Three different atoms in a one-dimensional trap

Atoms A, B and C of masses 4, 6 and 1 move on a continuous line, each in a harmonic trap with ħ = ω = 1. Pairs repel by gδ(x − x′), with g(AB) = 10, g(AC) = 0.5 and g(BC) = 1. E is the lowest level of even parity of the internal motion, without the centre of mass's ½.

Bounds are rounded outwards (lower ones down, upper ones up). Gaps come from the printed numbers.

In mass-scaled coordinates this is a plane oscillator, where a pair of reduced mass μ makes a δ line of strength γ = g√μ: 10√(12/5) = 15.492 for AB, 0.5√(4/5) = 0.44721 for AC and 1√(6/7) = 0.92582 for BC. Each ordering fills a wedge of angle φ, with cos²φ = (12/5) × (4/5)/4² = 3/25 (69.73°) for BAC, cos²φ = (12/5) × (6/7)/6² = 2/35 (76.17°) for ABC and cos²φ = (4/5) × (6/7)/1² = 24/35 (34.10°) for ACB. Free levels are 1, 3, 3, 3, 5, 5, 5, 5, …, and hard cores on all three pairs give 1 + 180°/76.17° in ABC, so 1 ≤ E ≤ 3.364.

In the free state with (0, 0) quanta along and across AB, √π V = 15.492 + 0.44721 + 0.92582 ≈ 16.865, so first order estimates 1 + 16.865/√π = 10.515, beyond even the hard-core value.

Weinstein weakens each line by letting it act on only n Hermite modes. With G their free resolvent, each negative eigenvalue of 1/γ + G(ε) is a level lifted above ε. Take ε = 2.21 and the mode exp(−x²/2), which leaves 1.71 for the motion across. On one line G = Γ(−0.605)/2Γ(−0.105) = 0.1818. Between lines √π G = Σⱼ C(2j, j) 4⁻ʲ cos²ʲφ/(2j + 1 − ε):
AB and AC: −1/1.21 + (3/50)/0.79 + (27/5000)/2.79 + 0.000540/4.79 + 5.67×10⁻⁵/6.79 + …, so the whole series gives G = −0.4223
AB and BC: −1/1.21 + (1/35)/0.79 + (3/2450)/2.79 + (1/17150)/4.79 + 2.92×10⁻⁶/6.79 + …, so G = −0.4456
AC and BC: −1/1.21 + (12/35)/0.79 + (216/1225)/2.79 + (864/8575)/4.79 + 0.0605/6.79 + …, so G = −0.1637.
On AB, AC and BC, 1/γ + G = [[0.0645 + 0.1818, −0.4223, −0.4456], [−0.4223, 2.2361 + 0.1818, −0.1637], [−0.4456, −0.1637, 1.0801 + 0.1818]], with eigenvalues −0.0061, 1.43 and 2.50. Of one free level under 2.21, none can stay, so E ≥ 2.21. At 2.26, [[0.291, −0.401, −0.426], [−0.401, 2.463, −0.128], [−0.426, −0.128, 1.307]] lifts zero of one, too few.

Rayleigh–Ritz with polynomials in each wedge's polar coordinates gives upper bounds. Gaps are relative to the shift from 1, about 1.48.
n | trial functions | lower | upper | gap | time
1 | 7 | 2.21 | 2.53 | 22% | 0.12 s
2 | 19 | 2.449 | 2.476 | 1.8% | 0.14 s
4 | 61 | 2.4704 | 2.4753 | 0.33% | 0.18 s
8 | 127 | 2.4740 | 2.4753 | 0.088% | 0.28 s
16 | 271 | 2.47485 | 2.47522 | 0.025% | 0.65 s
32 | 433 | 2.47509 | 2.47522 | 0.0088% | 1.6 s
So 2.47509 ≤ E ≤ 2.47522. Eight modes give 1.534 without AB (whose trial ⟨V⟩ is 0.068), 2.267 without AC (whose trial ⟨V⟩ is 0.163) and 2.111 without BC (whose trial ⟨V⟩ is 0.237).

The same methods enclose the other low levels of this symmetry.
level | free | bounds (lower at n = 8) | all cores hard
second | 3 | [3.121515, 3.121517] | 1 + 180°/69.73° ≈ 3.581 in BAC
third | 3 | [4.14339, 4.14360] | 3 + 180°/76.17° ≈ 5.363 in ABC
fourth | 3 | [4.4048, 4.4081] | 3 + 180°/69.73° ≈ 5.581 in BAC
fifth | 5 | [5.104722, 5.104728] | 1 + 360°/76.17° ≈ 5.726 in ABC
sixth | 5 | [5.264794, 5.264796] | 1 + 360°/69.73° ≈ 6.163 in BAC

Scaling all couplings:
g(AB), g(AC), g(BC) | lower at n = 16 | upper
1, 0.05, 0.1 | 1.585605 | 1.585634
5, 0.25, 0.5 | 2.17679 | 2.17704
20, 1, 2 | 2.81339 | 2.81376
100, 5, 10 | 3.282561 | 3.282636